Raising a lower bound with T1 and T2 operators, a few at a time: 4 electrons in 4 orbitals of the molecule C=BC=O with its B–C3 bond stretched to 3.45 Å

The molecule C₂H₃BO (SMILES C=BC=O, with its heavy atoms numbered from the left), with its B–C3 bond stretched from 1.52 to 3.45 Å. Bond lengths in Å: C1–B 1.39; C3–O 1.21. We keep 4 electrons in 4 localized RHF/cc-pVDZ orbitals, and freeze the other 24. Filled in the mean field: 1 = σ(B–C3), 2 = π(C1–B). Empty: 3 = σ*(B–C3–O), 4 = π*(C1–B).

Let a_p and b_p remove an up and a down electron from orbital p, and E_pq = a_p†a_q + b_p†b_q. Then H = Σ h_pq E_pq + ½ Σ (pq|rs) (E_pq E_rs − δ_qr E_ps) is defined by these rounded integrals, with h_pq = h_qp and (pq|rs) = (qp|rs) = (rs|pq). Any others are set to zero. That can drop small repulsion integrals. With that and the rounding, this H is only a model of the active space. Energies are in millihartree.
h11 = −1155, h22 = −1184, h33 = −925, h44 = −951, h13 = −150, h24 = 54
(11|11) = 353, (11|22) = 222, (11|33) = 346, (11|44) = 261, (22|22) = 427, (22|33) = 200, (22|44) = 418, (33|33) = 409, (33|44) = 232, (44|44) = 445
(12|12) = 9, (13|13) = 132, (14|14) = 24, (23|23) = 6, (24|24) = 115, (34|34) = 16
(11|13) = 6, (11|24) = −56, (22|13) = 76, (22|24) = 45, (33|13) = −55, (33|24) = −44, (44|13) = 97, (44|24) = 14
(12|14) = −14, (12|23) = 7, (12|34) = −11, (13|24) = −28, (14|23) = −10, (14|34) = 19, (23|34) = −8

E₀ is the lowest energy of this finite-basis H for 4 electrons with total spin 0. ⟨H⟩ is linear in the moments γ_pq = ⟨E_pq⟩ and Γ(pq|rs) = ⟨E_pq E_rs⟩ − δ_qr γ_ps, the spin-free one- and two-electron reduced density matrices (RDMs). As H is real, we can take the state to be real, with γ_pq = γ_qp and Γ(pq|rs) = Γ(rs|pq) = Γ(qp|sr). Minimizing ⟨H⟩ over all values of the moments that meet a chosen set of necessary conditions is a semidefinite program, and gives a lower bound (the variational 2-RDM method, or bootstrap).

Our operators are the excitations E_pq, the triplet excitations M_pq = √6 b_p†a_q, the singlet pairs S_pq = b_q a_p + b_p a_q, the triplet pairs T_pq = √6 a_q a_p, the hole pairs S† and T†, and c_p = √2 a_p and c†. The square roots only clear fractions. Averaging a state over all directions of its spin leaves γ and Γ unchanged, so we always do so, for trial states too. Then γ and Γ determine the averages of our operators' products, through ⟨a_p†a_q⟩ = γ_pq/2, ⟨a_p†b_r†b_s a_q⟩ = [2Γ(pq|rs) + Γ(ps|rq)]/6 and ⟨a_p†a_r†a_s a_q⟩ = [Γ(pq|rs) − Γ(ps|rq)]/6, and the same with a and b exchanged.

The N-representability conditions that we impose are:
- Sum rules, two for the number of electrons and one for the total spin: Σ γ_pp = 4, Σ_r Γ(pq|rr) = 3γ_pq and Σ_r Γ(pr|rq) = 0.
- The square O†O has ⟨O†O⟩ ≥ 0 for every real combination O of the operators in a chosen basis, so that their moment matrix ⟨A†B⟩ is positive semidefinite. It has a block for each type of operator, and the constant 1 counts as type E. Complete blocks give the P (S, T), Q (S†, T†) and G (E, M) conditions.

For a cubic operator O, the three-body terms cancel in the anticommutator {O†, O} = O†O + OO†, which we take as its square. So ⟨{O†, O}⟩ ≥ 0 is one more condition on the same moments (Erdahl). Cubic operators in the basis get blocks of their own, with entries ⟨{A†, B}⟩. The blocks Ec and Ma hold the products E_pq c_r (spin 1/2) and M_pq a_r (spin 3/2), and if complete they give the T2 condition. Sc and Ta hold S_pq c_r (spin 1/2) and T_pq a_r (spin 3/2), and give T1. Not all are independent, as S_pq c_r + S_qr c_p + S_rp c_q = 0. As in the T2′ condition, block Ec can also take linear operators L′ and L″, through ⟨(O + L′)†(O + L′) + (O + L″)(O + L″)†⟩ ≥ 0. We still write this as ⟨{O†, O}⟩, counting L′ and L″ among O's terms and marking them, as in c1′ and c1″.

This H is small enough to diagonalize, so we do that first. To make a trial state, we take the main kets of the exact lowest state, and optimize and round their amplitudes. This trial state, which we don't normalize, gives an upper bound. In its kets, pq creates the singlet pair a_p†b_q† + a_q†b_p†, and pp creates a_p†b_p†.
ψ = 200|11 22⟩ − 58|22 33⟩ − 37|11 44⟩ − 11|13 22⟩ + 11|33 44⟩ − 9|12 34⟩ − 5|11 24⟩ + 3|13 44⟩ − 3|22 44⟩ + 2|24 33⟩
Its energy is U ≈ −3091.682, and its correlation energy, counted from its first ket, is 64. The orbitals hold 1.83, 1.93, 0.17 and 0.08 electrons, each rounded separately. By the gap we mean U minus the lower bound, and by a gain or loss a rise or fall of the lower bound. We also use E₀ to judge our progress and decide when to stop.

We start with every linear and quadratic operator in the basis. The bound is then −3094.622.

At each step we look for single operators or small groups that would rule out the current minimizer, and shortlist them, mainly by cheap estimates that use ψ. We try each candidate by solving again, and keep the one that raises the bound most per operator. Those that we show or work through are picked afterwards: the winner, and a sample that favours large gains and violations. Choices are made before rounding, and ties or very near ties are broken arbitrarily. Gains, losses and computed bounds follow from the rounded gaps, so a very small gain or loss shows as zero. Moments, matrix entries, weights and other diagnostics are each rounded from unrounded values, so they can disagree in the last digits, or show as zero when small. Numbers are computed in floating point unless they are called proved. Proved bounds are rounded outwards, and the windows between them come from the printed numbers, as do percentages. By the minimizer we mean the optimal moments, taken near their analytic centre if they aren't unique.

The dual solution is a certificate: it writes ⟨H⟩ as the bound plus nonnegative terms, such as weighted squares. A term's slack is its value in ψ, so the slacks add up to the gap and show where the bound, or ψ, falls short. In a tight certificate, an operator's square can therefore have a large weight only if the operator nearly annihilates ψ. A certificate's split into squares isn't unique, so squares that we quote in different places can come from different splits. In tables, O combines the new operators, and perhaps some already in the basis, so that its square has a negative average at the minimizer.

Step 1. The gap is 2.940. We try 22 candidates, and show 7.
Slack in each block or other part of the certificate, leaving out any that rounds to zero: E 1.46, M 0.50, S 0.68, S† 0.12, T 0.09, T† 0.09.
The off-diagonal moments that lower the minimizer's energy most, relative to ψ, are Γ(24|24) = −0.379 (−0.356 in ψ; coefficient 115 in ⟨H⟩, counting every term with this moment), Γ(13|13) = −0.542 (−0.529 in ψ; coefficient 132 in ⟨H⟩), Γ(14|14) = −0.09 (−0.03 in ψ; coefficient 24 in ⟨H⟩) and Γ(11|24) = −0.068 (−0.075 in ψ; coefficient −112 in ⟨H⟩).
add | O | ⟨{O†, O}⟩ | in ψ | gain
E12c2, E34c2 | E34c2 − 0.4 E12c2 | −0.032 | 0.0068 | 0.744
E21c3, E43c3 | E21c3 − 0.4 E43c3 | −0.028 | 0.011 | 0.477
M11a3, M21a4, M22a3 | M11a3 − 0.8 M22a3 + 0.4 M21a4 | −0.084 | 0.017 | 1.183
M31a4, M42a4 | M42a4 + 0.2 M31a4 | −0.031 | 0.0014 | 1.484
M32a4 | M32a4 | −0.0022 | 0.0012 | 0.012
S14c3, S33c2, S34c1 | S34c1 − 0.7 S14c3 − 0.3 S33c2 | −0.074 | 0.0070 | 1.493
S33c1 | S33c1 | −0.0029 | 0.0016 | 0.012
We keep M31a4 and M42a4.

Step 2. The gap is 1.456. We try 22 candidates, and show 10.
Terms with most slack, taking at most one from each block: the square of S44 + 0.19 S22 + 0.11 S13 + 0.09 S33 + … with weight 63 has 0.31; the square of E33 + 0.9 E11 − 0.83 E13 − 1.91 + … with weight 156 has 0.30; the square of M42a4 + 0.21 M31a4 with weight 60 has 0.10.
(a) The minimizer has Γ(12|12) = 0.027 (0.005 in ψ; coefficient 9 in ⟨H⟩). For A = M21a3, B = M11a4 and C = M12a3,
⟨{A†, A}⟩ = 3γ22 − 2Γ(11|22) + Γ(11|33) − Γ(12|21) − Γ(13|31) − 2Γ(22|33) − Γ(23|32) = −0.001
⟨{A†, B}⟩ = −2Γ(12|34) − Γ(14|32) = −0.008, ⟨{B†, B}⟩ = 3γ11 − 3Γ(11|11) − Γ(11|44) − 2Γ(14|41) = 0.03
⟨{A†, C}⟩ = −3Γ(12|12) = −0.081, ⟨{B†, C}⟩ = Γ(12|43) − Γ(13|42) = 0.13, ⟨{C†, C}⟩ = 3γ11 − 2Γ(11|22) − 2Γ(11|33) − Γ(12|21) − Γ(13|31) + Γ(22|33) − Γ(23|32) = 0.62
So O = A − 0.4B + 0.2C has ⟨{O†, O}⟩ = −0.018, against 0.013 in ψ.
Adding M11a4, M12a3 and M21a3 gains 0.421, and separately they gain 0.000, 0.026 and 0.035.
(b) The minimizer has Γ(14|41) = −0.062 (−0.065 in ψ; coefficient 24 in ⟨H⟩). For A = M11a4, B = M12a3 and C = M31a4,
⟨{A†, A}⟩ = 3γ11 − 3Γ(11|11) − Γ(11|44) − 2Γ(14|41) = 0.032
⟨{A†, B}⟩ = Γ(12|43) − Γ(13|42) = 0.127, ⟨{B†, B}⟩ = 3γ11 − 2Γ(11|22) − 2Γ(11|33) − Γ(12|21) − Γ(13|31) + Γ(22|33) − Γ(23|32) = 0.62
⟨{A†, C}⟩ = 3γ13 − 3Γ(11|13) − 2Γ(13|44) − Γ(14|43) = 0.119, ⟨{B†, C}⟩ = 0, ⟨{C†, C}⟩ = 3γ33 − 2Γ(11|33) + Γ(11|44) − Γ(13|31) − Γ(14|41) − 2Γ(33|44) − Γ(34|43) = 0.62
So O = A − 0.2B − 0.2C has ⟨{O†, O}⟩ = −0.017, against 0.0040 in ψ.
Adding M11a4 and M12a3 gains 0.306, and separately they gain 0.000 and 0.026.
Gains from other candidates: M21a3 → 0.035; M32a4 → 0.059; M32a4, M41a4 and M42a3 → 0.280; M32a4 and M42a3 → 0.266; M33a4 → 0.013; M41a3 → 0.141; S33c1 → 0.059; S33c1 and S44c1 → 0.266.
We keep M11a4 and M12a3.

Step 3. The gap is 1.150. We try 23 candidates, and show 9.
Slack by part: E 0.41, M 0.15, S 0.27, S† 0.09, T 0.01, T† 0.01, Ma 0.21.
The minimizer has Γ(22|22) = 1.907 (1.917 in ψ) and γ44 = 0.0783 (0.0751 in ψ). For A = S22c4 and B = S12c3,
⟨{A†, A}⟩ = 8 − 8γ22 − 4γ44 + 4Γ(22|22) + 4Γ(22|44) = −0.005
⟨{A†, B}⟩ = 2Γ(12|34) = 0.022, ⟨{B†, B}⟩ = 4 − 2γ11 − 2γ22 − 2γ33 + 2Γ(11|22) + Γ(11|33) + 2Γ(12|21) + Γ(22|33) = 0.05
So O = A − 0.3B has ⟨{O†, O}⟩ = −0.014, against 0.0018 in ψ.
Adding S12c3 and S22c4 gains 0.084, and separately they gain 0.000 and 0.012.
Other candidates:
add | O | ⟨{O†, O}⟩ | in ψ | gain
M13a4 | M11a4 + 0.6 M42a4 − 0.2 M12a3 − 0.02 M13a4 | −0.00075 | 0.0028 | 0.024
M21a3 | M21a3 + 0.1 M12a3 | −0.012 | 0.0045 | 0.115
M32a4 | M32a4 | −0.0026 | 0.0012 | 0.010
M43a4 | M43a4 | −0.0020 | 0.0038 | 0.009
S11c4, S22c4 | S22c4 − 0.1 S11c4 | −0.016 | 0.0061 | 0.090
S24c1, S33c1 | S33c1 − 0.6 S24c1 | −0.013 | 0.0047 | 0.109
S33c1, S34c2 | S33c1 − 0.4 S34c2 | −0.014 | 0.0025 | 0.090
S33c1, S44c1 | S33c1 − 0.1 S44c1 | −0.018 | 0.0040 | 0.172
We keep M21a3, which takes two electrons from σ(B–C3) and σ*(B–C3–O) and puts one into π(C1–B).

Step 4. The gap is 1.035. We try 22 candidates, and show 8.
Terms with most slack: the square of E33 + 0.93 E11 − 0.64 E13 − 1.94 + … with weight 139 has 0.20; the square of S44 + 0.19 S22 + 0.13 S24 + 0.11 S33 + … with weight 62 has 0.18.
(a) The minimizer has Γ(22|33) = 0.326 (0.314 in ψ) and Γ(12|21) = −1.744 (−1.757 in ψ; coefficient 9 in ⟨H⟩). For A = M21a3 and B = M11a2,
⟨{A†, A}⟩ = 3γ22 − 2Γ(11|22) + Γ(11|33) − Γ(12|21) − Γ(13|31) − 2Γ(22|33) − Γ(23|32) = 0.0036
⟨{A†, B}⟩ = −3Γ(12|32) = 0.0136, ⟨{B†, B}⟩ = 3γ11 − 3Γ(11|11) − Γ(11|22) − 2Γ(12|21) = 0.019
So O = A − 0.6B has ⟨{O†, O}⟩ = −0.0059, against 0.0059 in ψ.
Adding M11a2 gains 0.013.
(b) The minimizer has γ33 = 0.176 (0.166 in ψ) and Γ(11|11) = 1.811 (1.820 in ψ). For A = S11c3, B = S33c1 and C = S44c3,
⟨{A†, A}⟩ = 8 − 8γ11 − 4γ33 + 4Γ(11|11) + 4Γ(11|33) = 0.010
⟨{A†, B}⟩ = 4γ13 − 4Γ(11|13) − 4Γ(13|33) = −0.010, ⟨{B†, B}⟩ = 8 − 4γ11 − 8γ33 + 4Γ(11|33) + 4Γ(33|33) = 0.001
⟨{A†, C}⟩ = 4Γ(14|14) = −0.29, ⟨{B†, C}⟩ = −4Γ(14|34) = −0.02, ⟨{C†, C}⟩ = 8 − 4γ33 − 8γ44 + 4Γ(33|44) + 4Γ(44|44) = 7.04
So O = A + 0.9B + 0.04C has ⟨{O†, O}⟩ = −0.021, against 0.0053 in ψ.
Adding S11c3, S33c1 and S44c3 gains 0.278, though none of them helps alone.
Gains from other candidates: M12a4, M21a4 and M32a4 → 0.165; M22a4 → 0.145; M31a2 → 0.074; M31a3 and M43a4 → 0.083; M33a4 → 0.145; M41a3 → 0.191.
We keep M41a3, which takes two electrons from σ(B–C3) and σ*(B–C3–O) and puts one into π*(C1–B).

Step 5. The gap is 0.844. We try 22 candidates, and show 10.
(a) The minimizer has Γ(11|22) = 3.513 (3.536 in ψ) and Γ(12|21) = −1.743 (−1.757 in ψ; coefficient 9 in ⟨H⟩). For A = S14c2, B = S24c3 and C = S24c1,
⟨{A†, A}⟩ = 4 − 2γ11 − 2γ22 − 2γ44 + Γ(11|22) + 2Γ(11|44) + 2Γ(14|41) + Γ(22|44) = 0.009
⟨{A†, B}⟩ = γ13 + Γ(12|23) − Γ(13|44) − Γ(14|43) = 0.016, ⟨{B†, B}⟩ = 4 − 2γ22 − 2γ33 − 2γ44 + Γ(22|33) + 2Γ(22|44) + 2Γ(24|42) + Γ(33|44) = 0.009
⟨{A†, C}⟩ = −2 + γ11 + γ22 + γ44 − Γ(11|44) + Γ(12|21) − Γ(14|41) − Γ(22|44) − Γ(24|42) = 0.010, ⟨{B†, C}⟩ = −2γ13 + Γ(13|22) + Γ(13|44) = −0.002, ⟨{C†, C}⟩ = 4 − 2γ11 − 2γ22 − 2γ44 + Γ(11|22) + Γ(11|44) + 2Γ(22|44) + 2Γ(24|42) = 0.006
So O = A − 0.8B − 0.7C has ⟨{O†, O}⟩ = −0.024, against 0.0025 in ψ.
Adding S14c2, S24c1 and S24c3 gains 0.145, though none of them helps alone.
(b) The minimizer has Γ(12|43) = 0.085 (0.072 in ψ; coefficient −22 in ⟨H⟩) and γ24 = −0.0413 (−0.0431 in ψ; coefficient 108 in ⟨H⟩). For A = M42a4, B = M22a4, C = M31a4 and D = M12a3,
⟨{A†, A}⟩ = 3γ44 − Γ(22|44) − 2Γ(24|42) − 3Γ(44|44) = 0.0295
⟨{A†, B}⟩ = 3γ24 − 3Γ(22|24) − 3Γ(24|44) = 0.0023, ⟨{B†, B}⟩ = 3γ22 − 3Γ(22|22) − Γ(22|44) − 2Γ(24|42) = 0.0328
⟨{A†, C}⟩ = −2Γ(12|43) − Γ(13|42) = −0.1364, ⟨{B†, C}⟩ = −2Γ(12|23) − Γ(13|22) = −0.0112, ⟨{C†, C}⟩ = 3γ33 − 2Γ(11|33) + Γ(11|44) − Γ(13|31) − Γ(14|41) − 2Γ(33|44) − Γ(34|43) = 0.645
⟨{A†, D}⟩ = −Γ(13|44) − 2Γ(14|43) = 0.0182, ⟨{B†, D}⟩ = −2Γ(12|43) − Γ(13|42) = −0.136, ⟨{C†, D}⟩ = 0, ⟨{D†, D}⟩ = 3γ11 − 2Γ(11|22) − 2Γ(11|33) − Γ(12|21) − Γ(13|31) + Γ(22|33) − Γ(23|32) = 0.647
So O = A − 0.6B + 0.2C − 0.16D has ⟨{O†, O}⟩ = −0.0029, against 0.0028 in ψ.
Adding M22a4 gains 0.131.
Gains from other candidates: M13a4 → 0.064; M31a2 → 0.099; M32a3 → 0.022; M33a4 → 0.131; M41a4 and M43a4 → 0.153; M42a3 and M43a4 → 0.062; S14c2 and S22c3 → 0.043; S14c2, S24c1 and S34c2 → 0.154.
We keep M22a4, which takes two electrons from π(C1–B) and π*(C1–B) and puts one into π(C1–B). The new certificate has M22a4 in the square of M21a3 + 0.86 M42a4 − 0.51 M22a4 − 0.07 M12a3 + …, with weight 45, and its cross terms with M22a4 supply −6.4 of the coefficient −22 of Γ(12|43) in ⟨H⟩.

Step 6. The gap is 0.713. We try 22 candidates, and show 7.
Slack by part: E 0.23, M 0.08, S 0.09, S† 0.13, Ma 0.18.
(a) The minimizer has Γ(22|33) = 0.328 (0.314 in ψ) and Γ(12|21) = −1.743 (−1.757 in ψ; coefficient 9 in ⟨H⟩). For A = M21a3, B = M12a3 and C = M31a2,
⟨{A†, A}⟩ = 3γ22 − 2Γ(11|22) + Γ(11|33) − Γ(12|21) − Γ(13|31) − 2Γ(22|33) − Γ(23|32) = 0.0018
⟨{A†, B}⟩ = −3Γ(12|12) = −0.0302, ⟨{B†, B}⟩ = 3γ11 − 2Γ(11|22) − 2Γ(11|33) − Γ(12|21) − Γ(13|31) + Γ(22|33) − Γ(23|32) = 0.65
⟨{A†, C}⟩ = −3Γ(23|23) = 0.017, ⟨{B†, C}⟩ = 3Γ(13|13) = −1.60, ⟨{C†, C}⟩ = 3γ33 + Γ(11|22) − 2Γ(11|33) − Γ(12|21) − Γ(13|31) − 2Γ(22|33) − Γ(23|32) = 5.25
So O = A + 0.15B + 0.04C has ⟨{O†, O}⟩ = −0.0021, against 0.00071 in ψ.
Adding M31a2 gains 0.079.
(b) The minimizer has Γ(22|33) = 0.328 (0.314 in ψ) and Γ(12|23) = 0.0768 (0.0734 in ψ; coefficient 14 in ⟨H⟩). For A = E32c4, B = E34c2 and C = E14c2,
⟨{A†, A}⟩ = 2γ33 + Γ(22|44) + 2Γ(23|32) − Γ(33|44) = 0.0160
⟨{A†, B}⟩ = −γ33 − Γ(23|32) + Γ(24|42) − Γ(34|43) = −0.0225, ⟨{B†, B}⟩ = 2γ33 − Γ(22|33) + Γ(22|44) + 2Γ(34|43) = 0.0398
⟨{A†, C}⟩ = −γ13 − Γ(12|23) − Γ(14|43) = 0.0016, ⟨{B†, C}⟩ = 2γ13 − Γ(13|22) + 2Γ(14|43) = −0.0166, ⟨{C†, C}⟩ = 2γ11 − Γ(11|22) + 2Γ(14|41) + Γ(22|44) = 0.013
So O = A + 0.9B + 0.8C has ⟨{O†, O}⟩ = −0.0053, against 0.0038 in ψ.
Adding E14c2, E32c4 and E34c2 gains 0.035, though none of them helps alone.
Gains from other candidates: M11a2 → 0.014; M31a3 and M43a4 → 0.133; M32a3 → 0.014; M41a4 and M43a4 → 0.136; S14c2, S24c1 and S34c2 → 0.140.
We keep M31a2, which takes two electrons from σ(B–C3) and π(C1–B) and puts one into σ*(B–C3–O). The new certificate has M31a2 in the square of M21a3 − 0.37 M11a4 + 0.23 M12a3 + 0.04 M31a2 + …, with weight 35.

Step 7. The gap is 0.634. We try 22 candidates, and show 10.
(a) The minimizer has Γ(34|43) = 0.005 (0.001 in ψ; coefficient 16 in ⟨H⟩) and Γ(14|43) = −0.0030 (−0.0001 in ψ; coefficient 38 in ⟨H⟩). For A = M43a4 and B = M31a3,
⟨{A†, A}⟩ = 3γ44 − Γ(33|44) − 2Γ(34|43) − 3Γ(44|44) = 0.000
⟨{A†, B}⟩ = Γ(13|44) + 2Γ(14|43) = −0.017, ⟨{B†, B}⟩ = 3γ33 − Γ(11|33) − 2Γ(13|31) − 3Γ(33|33) = 0.032
So O = A + 0.4B has ⟨{O†, O}⟩ = −0.0085, against 0.00060 in ψ.
Adding M31a3 and M43a4 gains 0.093, though neither helps alone.
(b) The minimizer has Γ(23|32) = −0.163 (−0.157 in ψ; coefficient 6 in ⟨H⟩) and Γ(22|33) = 0.329 (0.314 in ψ). For A = E32c4, B = E34c2 and C = E12c4,
⟨{A†, A}⟩ = 2γ33 + Γ(22|44) + 2Γ(23|32) − Γ(33|44) = 0.0151
⟨{A†, B}⟩ = −γ33 − Γ(23|32) + Γ(24|42) − Γ(34|43) = −0.0218, ⟨{B†, B}⟩ = 2γ33 − Γ(22|33) + Γ(22|44) + 2Γ(34|43) = 0.040
⟨{A†, C}⟩ = 2γ13 + 2Γ(12|23) − Γ(13|44) = 0.0141, ⟨{B†, C}⟩ = −γ13 − Γ(12|23) − Γ(14|43) = 0.0015, ⟨{C†, C}⟩ = 2γ11 − Γ(11|44) + 2Γ(12|21) + Γ(22|44) = 0.040
So O = A + 0.5B − 0.4C has ⟨{O†, O}⟩ = −0.0022, against 0.0017 in ψ.
Adding E12c4, E32c4 and E34c2 gains 0.023, though none of them helps alone.
Gains from other candidates: M11a2 → 0.043; M13a4 → 0.028; M32a3 → 0.043; M41a4 and M43a4 → 0.092; M42a3 and M43a4 → 0.014; S11c3 and S33c1 → 0.022; S14c2, S24c1 and S34c2 → 0.097; S23c4 and S24c1 → 0.014.
We keep M31a3 and M43a4. The new certificate has M31a3 in the square of M43a4 + 0.36 M31a3, with weight 24, and its cross terms with M31a3 supply 34 of the coefficient 38 of Γ(14|43) in ⟨H⟩.

Step 8. The gap is 0.541. We try 23 candidates, and show 8.
(a) The minimizer has Γ(12|21) = −1.745 (−1.757 in ψ; coefficient 9 in ⟨H⟩) and Γ(22|33) = 0.328 (0.314 in ψ). For A = M11a2, B = M21a3 and C = M31a2,
⟨{A†, A}⟩ = 3γ11 − 3Γ(11|11) − Γ(11|22) − 2Γ(12|21) = 0.0183
⟨{A†, B}⟩ = −3Γ(12|32) = 0.0058, ⟨{B†, B}⟩ = 3γ22 − 2Γ(11|22) + Γ(11|33) − Γ(12|21) − Γ(13|31) − 2Γ(22|33) − Γ(23|32) = 0.0018
⟨{A†, C}⟩ = 3γ13 − 3Γ(11|13) − Γ(12|23) − 2Γ(13|22) = 0.305, ⟨{B†, C}⟩ = −3Γ(23|23) = 0.041, ⟨{C†, C}⟩ = 3γ33 + Γ(11|22) − 2Γ(11|33) − Γ(12|21) − Γ(13|31) − 2Γ(22|33) − Γ(23|32) = 5.26
So O = A − 0.9B − 0.05C has ⟨{O†, O}⟩ = −0.0043, against 0.00015 in ψ.
Adding M11a2 gains 0.078.
(b) The minimizer has Γ(22|33) = 0.328 (0.314 in ψ) and Γ(33|33) = 0.157 (0.154 in ψ). For A = M32a3, B = M21a3, C = M31a4 and D = M31a2,
⟨{A†, A}⟩ = 3γ33 − Γ(22|33) − 2Γ(23|32) − 3Γ(33|33) = 0.0428
⟨{A†, B}⟩ = −3Γ(12|32) = 0.0058, ⟨{B†, B}⟩ = 3γ22 − 2Γ(11|22) + Γ(11|33) − Γ(12|21) − Γ(13|31) − 2Γ(22|33) − Γ(23|32) = 0.0018
⟨{A†, C}⟩ = Γ(12|43) − Γ(13|42) = 0.1183, ⟨{B†, C}⟩ = −3Γ(23|43) = −0.0004, ⟨{C†, C}⟩ = 3γ33 − 2Γ(11|33) + Γ(11|44) − Γ(13|31) − Γ(14|41) − 2Γ(33|44) − Γ(34|43) = 0.652
⟨{A†, D}⟩ = Γ(12|23) − Γ(13|22) + 3Γ(13|33) = 0.316, ⟨{B†, D}⟩ = −3Γ(23|23) = 0.041, ⟨{C†, D}⟩ = Γ(11|24) − Γ(12|41) − Γ(23|34) − 2Γ(24|33) = −0.09, ⟨{D†, D}⟩ = 3γ33 + Γ(11|22) − 2Γ(11|33) − Γ(12|21) − Γ(13|31) − 2Γ(22|33) − Γ(23|32) = 5.26
So O = A − 0.9B − 0.2C − 0.06D has ⟨{O†, O}⟩ = −0.0043, against 0.0012 in ψ.
Adding M32a3 gains 0.078.
Gains from other candidates: M11a3, M23a4 and M42a3 → 0.052; M13a4 → 0.071; M22a3 and M23a4 → 0.011; M23a4 → 0.008; M42a3 → 0.001; S33c1 and S44c1 → 0.000.
We keep M11a2, which takes two electrons from σ(B–C3) and π(C1–B) and puts one into σ(B–C3). To see why M11a2 and M31a2 go together, note that M11a2|13 22⟩ = −M31a2|11 22⟩. These kets have amplitudes −11 and 200 in ψ, so they cancel in M11a2 − 0.055 M31a2. Its square averages to 0.00077 in ψ, against 0.017 for M11a2 alone. The new certificate has M11a2 in the square of M11a2 + 0.67 M11a4 − 0.63 M42a4 − 0.05 M31a2 + 0.05 M22a4 + …, with weight 47, and its cross terms with M11a2 supply −58 of the coefficient −112 of Γ(11|24) in ⟨H⟩.

Step 9. The gap is 0.463. We try 22 candidates, and show 7.
Slack by part: E 0.154, M 0.043, S 0.038, S† 0.165, Ma 0.063.
Terms with most slack: the square of S12† − 0.1 S34† − 0.06 S14† − 0.04 S23† with weight 27 has 0.12; the square of E24 + 0.58 E33 − 0.56 E13 − 0.99 + … with weight 100 has 0.11.
add | O | ⟨{O†, O}⟩ | in ψ | gain
M13a4 | M11a4 + 0.4 M11a2 + 0.36 M42a4 − 0.2 M12a3 − 0.04 M13a4 − 0.035 M31a2 | −0.00043 | 0.00014 | 0.014
M21a4 | M43a4 + 0.3 M31a3 + 0.02 M21a4 | −0.00014 | 0.00090 | 0.004
M21a4, M22a3, M23a4, M42a3 | M22a3 − 0.8 M31a3 − 0.2 M21a4 − 0.2 M42a3 + 0.04 M23a4 | −0.0068 | 0.0026 | 0.194
M22a3, M23a4, M42a3 | M31a3 − 0.3 M22a3 + 0.19 M42a3 − 0.03 M23a4 | −0.0017 | 0.0017 | 0.066
M23a4 | M43a4 + 0.2 M31a3 + 0.01 M23a4 | −0.00031 | 0.00019 | 0.010
M41a4 | M43a4 − 0.4 M41a4 | −0.00020 | 0.0012 | 0.007
S11c3, S33c1 | S33c1 + 0.8 S11c3 | −0.0024 | 0.0026 | 0.028
We keep M21a4, M22a3, M23a4 and M42a3.

Step 10. The gap is 0.269. We try 14 candidates, and show 7.
Terms with most slack: the square of S12† − 0.1 S34† − 0.08 S23† − 0.04 S14† with weight 20 has 0.09; the square of E24 − 0.67 E13 + 0.28 E33 − 0.38 + … with weight 62 has 0.06; the square of M24 − 0.59 M13 − 0.4 M33 − 0.37 M44 + … with weight 8.8 has 0.029.
add | O | ⟨{O†, O}⟩ | in ψ | gain
M11a3, M41a4 | M41a4 − 0.9 M11a3 − 0.15 M42a3 − 0.09 M21a4 + 0.02 M23a4 | −0.00078 | 0.00054 | 0.023
M12a4, M32a4 | M32a4 − 0.7 M12a4 − 0.2 M22a3 + 0.06 M42a3 | −0.0010 | 0.00066 | 0.021
M21a2 | M22a3 − 0.8 M31a3 − 0.6 M21a2 − 0.17 M42a3 − 0.12 M21a4 + 0.04 M23a4 | −0.00067 | 0.00018 | 0.023
M32a4 | M32a4 + 0.6 M43a4 + 0.5 M31a3 + 0.1 M42a3 | −0.00043 | 0.00084 | 0.004
M41a2 | M22a3 − 0.14 M21a4 − 0.05 M42a3 + 0.02 M23a4 − 0.02 M41a2 | −0.00044 | 0.00020 | 0.029
M41a4 | M22a3 + 0.8 M41a4 − 0.16 M42a3 − 0.1 M21a4 + 0.04 M23a4 | −0.00068 | 0.00016 | 0.023
S11c3, S33c1, S44c3 | S11c3 + 0.6 S33c1 + 0.02 S44c3 | −0.00048 | 0.00062 | 0.000
We keep M41a2, which takes two electrons from σ(B–C3) and π(C1–B) and puts one into π*(C1–B).

Step 11. The gap is 0.240. We try 14 candidates, and show 6.
add | O | ⟨{O†, O}⟩ | in ψ | gain
M12a4, M32a4 | M12a4 − 0.8 M32a4 − 0.03 M42a3 + 0.02 M41a2 | −0.0012 | 0.00027 | 0.021
M13a4 | M41a3 − 0.7 M11a4 − 0.6 M22a4 + 0.09 M31a4 + 0.03 M13a4 | −0.00034 | 0.00042 | 0.005
M21a2 | M21a2 + 0.9 M31a3 + 0.9 M43a4 + 0.1 M42a3 − 0.03 M21a4 − 0.02 M41a2 | −0.00047 | 0.00018 | 0.014
M41a4 | M41a4 − M43a4 − 0.1 M42a3 + 0.03 M21a4 + 0.02 M41a2 | −0.00052 | 0.00025 | 0.014
S11c3, S33c1, S44c3 | S11c3 + 0.4 S33c1 + 0.02 S44c3 | −0.00064 | 0.00035 | 0.004
S11c3, S44c3 | S11c3 + 0.017 S44c3 | −0.00015 | 0.000041 | 0.000
We keep M21a2, which takes two electrons from σ(B–C3) and π(C1–B) and puts one into π(C1–B). Note that M21a2|11 24⟩ = −M41a2|11 22⟩. These kets have amplitudes −5 and 200 in ψ, so they cancel in M21a2 − 0.025 M41a2. Its square averages to 0.00040 in ψ, against 0.0038 for M21a2 alone. The new certificate has M21a2 in the square of M21a2 + 0.78 M31a3 + 0.56 M43a4 + 0.23 M22a3 − 0.023 M41a2 + …, with weight 57, and its cross terms with M21a2 supply 27 of the coefficient 152 of Γ(13|22) in ⟨H⟩.

Step 12. The gap is 0.226. We try 9 candidates, and show 4.
Slack by part: E 0.051, M 0.028, S 0.088, S† 0.010, Ma 0.049.
(a) The minimizer has Γ(11|44) = 0.139 (0.130 in ψ) and Γ(12|21) = −1.747 (−1.757 in ψ; coefficient 9 in ⟨H⟩). For A = M12a4, B = M21a2, C = M21a4 and D = M41a2,
⟨{A†, A}⟩ = 3γ11 − 2Γ(11|22) − 2Γ(11|44) − Γ(12|21) − Γ(14|41) + Γ(22|44) − Γ(24|42) = 0.001406
⟨{A†, B}⟩ = 3Γ(12|14) = −0.00210, ⟨{B†, B}⟩ = 3γ22 − Γ(11|22) − 2Γ(12|21) − 3Γ(22|22) = 0.0041
⟨{A†, C}⟩ = −3Γ(12|12) = −0.0229, ⟨{B†, C}⟩ = Γ(11|24) − Γ(12|41) − 3Γ(22|24) = 0.0418, ⟨{C†, C}⟩ = 3γ22 − 2Γ(11|22) + Γ(11|44) − Γ(12|21) − Γ(14|41) − 2Γ(22|44) − Γ(24|42) = 0.67
⟨{A†, D}⟩ = 3Γ(14|14) = −0.0858, ⟨{B†, D}⟩ = 3γ24 − 2Γ(11|24) − Γ(12|41) − 3Γ(22|24) = 0.1257, ⟨{C†, D}⟩ = −3Γ(24|24) = 1.076, ⟨{D†, D}⟩ = 3γ44 + Γ(11|22) − 2Γ(11|44) − Γ(12|21) − Γ(14|41) − 2Γ(22|44) − Γ(24|42) = 5.27
So O = A − 0.2B + 0.02C + 0.018D has ⟨{O†, O}⟩ = −0.000084, against 0.00015 in ψ.
Adding M12a4 gains 0.007.
(b) The minimizer has γ33 = 0.170 (0.166 in ψ). For A = S11c3, B = S44c3 and C = S22c3,
⟨{A†, A}⟩ = 8 − 8γ11 − 4γ33 + 4Γ(11|11) + 4Γ(11|33) = 0.001875
⟨{A†, B}⟩ = 4Γ(14|14) = −0.1145, ⟨{B†, B}⟩ = 8 − 4γ33 − 8γ44 + 4Γ(33|44) + 4Γ(44|44) = 7.03
⟨{A†, C}⟩ = 4Γ(12|12) = 0.0305, ⟨{B†, C}⟩ = 4Γ(24|24) = −1.44, ⟨{C†, C}⟩ = 8 − 8γ22 − 4γ33 + 4Γ(22|22) + 4Γ(22|33) = 0.89
So O = A + 0.014B − 0.01C has ⟨{O†, O}⟩ = −0.000071, against 0.00011 in ψ.
Adding S11c3, S22c3 and S44c3 gains 0.001.
Gains from other candidates: M13a4 → 0.002; M32a4 → 0.001.
We keep M12a4, which takes two electrons from π(C1–B) and π*(C1–B) and puts one into σ(B–C3). Since M12a4 takes an electron from the nearly empty π*(C1–B), and its adjoint puts an electron into the nearly full π(C1–B), both nearly annihilate ψ, and its square averages to only 0.0012 there. The new certificate has M12a4 in the square of M22a3 − 0.96 M12a4 − 0.92 M43a4 + 0.1 M21a2 + …, with weight 17, and its cross terms with M12a4 supply −10 of the coefficient −28 of Γ(12|14) in ⟨H⟩.

Step 13. The gap is 0.219. We try 8 candidates, and show 3.
The minimizer has Γ(22|33) = 0.326 (0.314 in ψ) and Γ(12|21) = −1.747 (−1.757 in ψ; coefficient 9 in ⟨H⟩). For A = M12a4, B = M32a4, C = M21a2 and D = M42a3,
⟨{A†, A}⟩ = 3γ11 − 2Γ(11|22) − 2Γ(11|44) − Γ(12|21) − Γ(14|41) + Γ(22|44) − Γ(24|42) = 0.00142
⟨{A†, B}⟩ = 3γ13 − Γ(12|23) − 2Γ(13|22) − 2Γ(13|44) − Γ(14|43) = 0.000211, ⟨{B†, B}⟩ = 3γ33 − 2Γ(22|33) + Γ(22|44) − Γ(23|32) − Γ(24|42) − 2Γ(33|44) − Γ(34|43) = 0.00143
⟨{A†, C}⟩ = 3Γ(12|14) = −0.002249, ⟨{B†, C}⟩ = Γ(12|34) + 2Γ(14|32) = −0.000416, ⟨{C†, C}⟩ = 3γ22 − Γ(11|22) − 2Γ(12|21) − 3Γ(22|22) = 0.00412
⟨{A†, D}⟩ = −3Γ(14|34) = −0.0047, ⟨{B†, D}⟩ = −3Γ(34|34) = −0.0287, ⟨{C†, D}⟩ = Γ(12|43) + 2Γ(13|42) = 0.0188, ⟨{D†, D}⟩ = 3γ44 + Γ(22|33) − 2Γ(22|44) − Γ(23|32) − Γ(24|42) − 2Γ(33|44) − Γ(34|43) = 0.670
So O = A − B + 0.7C − 0.05D has ⟨{O†, O}⟩ = −0.00016, against 0.00066 in ψ.
Adding M32a4 gains 0.007.
Gains from other candidates: M13a4 → 0.003; M13a4 and M33a4 → 0.003.
We keep M32a4, which takes two electrons from π(C1–B) and π*(C1–B) and puts one into σ*(B–C3–O). Since M32a4 takes an electron from the nearly empty π*(C1–B), and its adjoint puts an electron into the nearly full π(C1–B), both nearly annihilate ψ, and its square averages to only 0.0012 there. The new certificate has M32a4 in the square of M31a3 + 0.79 M43a4 − 0.68 M22a3 + 0.48 M12a4 − 0.42 M32a4 + …, with weight 55, and its cross terms with M32a4 supply 44 of the coefficient 152 of Γ(13|22) in ⟨H⟩.

Step 14. The gap is 0.212. We try 3 candidates, and show 2.
Gains from some candidates: M13a4 → 0.002; M13a4 and M33a4 → 0.002.
A larger group can help where its members can't. So when progress is slow, we may also add many of a block's operators at once, and repeatedly drop those that the certificate needs least. Of the groups along the way that are small enough for one step (never over 14) and keep over 15% of the gain that the pruning starts with, we take the one that gains most per operator. Blocks that are hardly violated or lack fewer than four operators are left out. A dash means that the operators added gain too little to be worth pruning, or that pruning left no such group. In block Ec the pruning starts from only 64 of the missing operators.
block | lowest eigenvalue if complete | missing operators | gain from all | group left by pruning | its gain | per operator
Ec | −0.0051 | 72 | 0.129 | E11c2, E11c4, E14c1, E24c2, E24c4, E31c2, E31c4, E32c1, E34c1, E41c1, E42c2, E42c4, c4′, c4″ | 0.065 | 0.0046
Ma | −0.00016 | 5 | 0.002 | – | – | –
Sc | −0.00019 | 24 | 0.002 | – | – | –
We keep E11c2, E11c4, E14c1, E24c2, E24c4, E31c2, E31c4, E32c1, E34c1, E41c1, E42c2, E42c4, c4′ and c4″.

With 33 operators added, the bound is −3091.829 and the gap is 0.147. We stop here, because little is left to gain in this way.

Gains from completing one block: Ec → 0.064; Ma → 0.001; Sc → 0.001; Ta → 0.000.
Completing every cubic block would leave a gap of 0.083.

To see which of the first 13 choices still matter, we take each out of the final basis in turn:
operators | gain when added | loss if removed now
M31a4, M42a4 | 1.484 | 0.018
M11a4, M12a3 | 0.306 | 0.050
M21a3 | 0.115 | 0.010
M41a3 | 0.191 | 0.012
M22a4 | 0.131 | 0.002
M31a2 | 0.079 | 0.089
M31a3, M43a4 | 0.093 | 0.044
M11a2 | 0.078 | 0.091
M21a4, M22a3, M23a4, M42a3 | 0.194 | 0.097
M41a2 | 0.029 | 0.010
M21a2 | 0.014 | 0.006
M12a4 | 0.007 | 0.006
M32a4 | 0.007 | 0.003

Call an orbital full if it holds over 1.5 electrons in ψ, empty if under 0.5, and otherwise half-full. This is what the bound loses when a whole class of operators is taken out of the basis, leaving aside the constant and any linear operators:
block | takes electrons from | puts them into | operators | loss
Ec | full, full | full | 1 | 0.064
Ec | empty, full | full | 3 | 0.064
Ec | empty, empty | full | 1 | 0.038
Ec | full, full | empty | 4 | 0.065
Ec | empty, full | empty | 3 | 0.062
Ma | full, full | full | 2 | 0.098
Ma | empty, full | full | 7 | 0.338
Ma | empty, empty | full | 1 | 0.008
Ma | full, full | empty | 2 | 0.104
Ma | empty, full | empty | 6 | 0.203
Ma | empty, empty | empty | 1 | 0.027

The sum-of-squares certificate for the conditions that we chose, rounded to rational numbers and verified in exact arithmetic, proves E₀ ≥ −3091.829. These are some of its main squares:
weight | operator | slack
78 | S33 + 0.28 S11 − 0.15 S13 + 0.03 S44 + … | 0.007
46 | E24 − 0.73 E13 − 0.25 E31 + 0.21 + … | 0.045
108 | c4′ − 0.4 E14c1 − 0.4 c4″ − 0.39 E24c2 + … | 0.049
86 | M11a2 − 0.19 M42a4 + 0.08 M11a4 + 0.07 M12a3 + … | 0.012
60 | M21a2 + 0.68 M31a3 + 0.32 M43a4 + 0.23 M22a3 + … | 0.006
21 | M22a3 − 0.91 M31a3 − 0.8 M43a4 − 0.77 M12a4 + … | 0.010
Note that E13|22 33⟩ = E31|11 22⟩. These kets have amplitudes −58 and 200 in ψ, so they cancel in E13 + 0.29 E31. Its square averages to 0.016 in ψ, against 0.17 for E13 alone.

With the trial state, we have proved −3091.829 ≤ E₀ ≤ −3091.681, a window of 0.148, or 0.23% of ψ's correlation energy. Our earlier diagonalization gave E₀ ≈ −3091.741, so the lower bound is off by 0.088 and the upper by 0.060.